Local energies for two bosons and an impurity on a square

The bonds ⟨ij⟩ are 1–2, 1–4, 2–3, 3–4. Two bosons hop with amplitude −t and an impurity with −t′. Two bosons on one site have energy U, and each boson on the impurity's site adds V. Enclose the lowest eigenvalue E₀ for
  (a) t = 1; t′ = 4; U = 3; V = −4
  (b) t = 1; t′ = 2; U = 8; V = −1

Bounds are rounded outwards (lower ones down, upper ones up). Percentages come from the rounded numbers as printed.

(a) Let ψ depend on the particles' sites, in the order named. No off-diagonal element is positive, so by Perron–Frobenius some ground state is nonnegative and has every symmetry. Up to the site permutations (1 2 3 4) and (1 3), and exchanging the bosons, the amplitudes (with their weights) are ψ₁ on [1,1,1] (4), ψ₂ on [1,1,2] (8), ψ₃ on [1,1,3] (4), ψ₄ on [1,2,1] (16), ψ₅ on [1,2,3] (16), ψ₆ on [1,3,1] (8), ψ₇ on [1,3,2] (8). The weight w counts the configurations that share an amplitude. H is symmetric for the squared norm Σ wψ², and ⟨H⟩ = Σ wψ(Hψ)/Σ wψ². On the amplitudes, H acts as
  (Hψ)₁ = −5ψ₁ − 8ψ₂ − 4ψ₄
  (Hψ)₂ = −4ψ₁ + 3ψ₂ − 4ψ₃ − 2ψ₄ − 2ψ₅
  (Hψ)₃ = −8ψ₂ + 3ψ₃ − 4ψ₅
  (Hψ)₄ = −ψ₁ − ψ₂ − 8ψ₄ − 4ψ₅ − ψ₆ − ψ₇
  (Hψ)₅ = −ψ₂ − ψ₃ − 4ψ₄ − 4ψ₅ − ψ₆ − ψ₇
  (Hψ)₆ = −2ψ₄ − 2ψ₅ − 4ψ₆ − 8ψ₇
  (Hψ)₇ = −2ψ₄ − 2ψ₅ − 8ψ₆
The row sums are −17, −9, −9, −16, −12, −16, −12, so E₀ ≥ −17 (Gershgorin).

For any positive ψ, the lowest level is a weighted average of the entry-by-entry ratios Hψ/ψ, as the overlap of ψ with that nonnegative ground state shows. So the least ratio is a lower bound (Barta), while ⟨H⟩ is an upper bound. ψ = (6, 4, 3, 6, 4, 6, 5) gives Hψ = (−86, −44, −39, −85, −58, −84, −68), with ratios of about −14.33, −11, −13, −14.17, −14.5, −14, −13.6. The least gives E₀ ≥ −29/2 = −14.5, and ⟨H⟩ = (−2064 − 1408 − 468 − 8160 − 3712 − 4032 − 2720)/(144 + 128 + 36 + 576 + 256 + 288 + 200) = −5641/407 ≤ −13.8599.

ψ = (15, 9, 7, 16, 11, 16, 13) gives Hψ = (−211, −115, −95, −225, −153, −222, −182), with ratios of about −14.07, −12.78, −13.57, −14.06, −13.91, −13.875, −14. The least gives E₀ ≥ −211/15 ≥ −14.0667, and ⟨H⟩ = (−12660 − 8280 − 2660 − 57600 − 26928 − 28416 − 18928)/(900 + 648 + 196 + 4096 + 1936 + 2048 + 1352) ≤ −13.9112.

ψ = (59, 33, 26, 65, 44, 65, 53) gives Hψ = (−819, −459, −362, −906, −613, −902, −738), with ratios of about −13.88, −13.91, −13.92, −13.94, −13.93, −13.88, −13.92. The least gives E₀ ≥ −906/65 ≥ −13.9385, and ⟨H⟩ = (−193284 − 121176 − 37648 − 942240 − 431552 − 469040 − 312912)/(13924 + 8712 + 2704 + 67600 + 30976 + 33800 + 22472) ≤ −13.9179.

Hence −13.9385 ≤ E₀ ≤ −13.9179, a gap of 0.23% of the trial energy's depth below the best unsymmetrized configuration (at −5). Numerically (uncertified) E₀ ≈ −13.9180, so the lower bound has over 99% of the slack.

(b) Now
  (Hψ)₁ = 6ψ₁ − 4ψ₂ − 4ψ₄
  (Hψ)₂ = −2ψ₁ + 8ψ₂ − 2ψ₃ − 2ψ₄ − 2ψ₅
  (Hψ)₃ = −4ψ₂ + 8ψ₃ − 4ψ₅
  (Hψ)₄ = −ψ₁ − ψ₂ − 3ψ₄ − 2ψ₅ − ψ₆ − ψ₇
  (Hψ)₅ = −ψ₂ − ψ₃ − 2ψ₄ − 2ψ₅ − ψ₆ − ψ₇
  (Hψ)₆ = −2ψ₄ − 2ψ₅ − ψ₆ − 4ψ₇
  (Hψ)₇ = −2ψ₄ − 2ψ₅ − 4ψ₆
The row sums are −2, 0, 0, −9, −8, −9, −8, so E₀ ≥ −9.

ψ = (2, 2, 2, 5, 5, 6, 6) gives Hψ = (−16, −12, −12, −41, −36, −50, −44), with ratios of about −8, −6, −6, −8.2, −7.2, −8.33, −7.33. The least gives E₀ ≥ −25/3 ≥ −8.3334, and ⟨H⟩ = (−128 − 192 − 96 − 3280 − 2880 − 2400 − 2112)/(16 + 32 + 16 + 400 + 400 + 288 + 288) = −77/10 = −7.7.

ψ = (6, 5, 5, 15, 13, 19, 17) gives Hψ = (−44, −38, −32, −118, −102, −143, −132), with ratios of about −7.33, −7.6, −6.4, −7.87, −7.85, −7.53, −7.76. The least gives E₀ ≥ −118/15 ≥ −7.8667, and ⟨H⟩ = (−1056 − 1520 − 640 − 28320 − 21216 − 21736 − 17952)/(144 + 200 + 100 + 3600 + 2704 + 2888 + 2312) ≤ −7.7368.

ψ = (23, 19, 18, 58, 50, 70, 64) gives Hψ = (−170, −146, −132, −450, −387, −542, −496), with ratios of about −7.39, −7.68, −7.33, −7.76, −7.74, −7.74, −7.75. The least gives E₀ ≥ −225/29 ≥ −7.7587, and ⟨H⟩ = (−15640 − 22192 − 9504 − 417600 − 309600 − 303520 − 253952)/(2116 + 2888 + 1296 + 53824 + 40000 + 39200 + 32768) ≤ −7.7400.

Hence −7.7587 ≤ E₀ ≤ −7.7400, a gap of 0.28% of the trial energy's depth below the best unsymmetrized configuration (at −1). Numerically E₀ ≈ −7.7403, so the lower bound has 98% of the slack.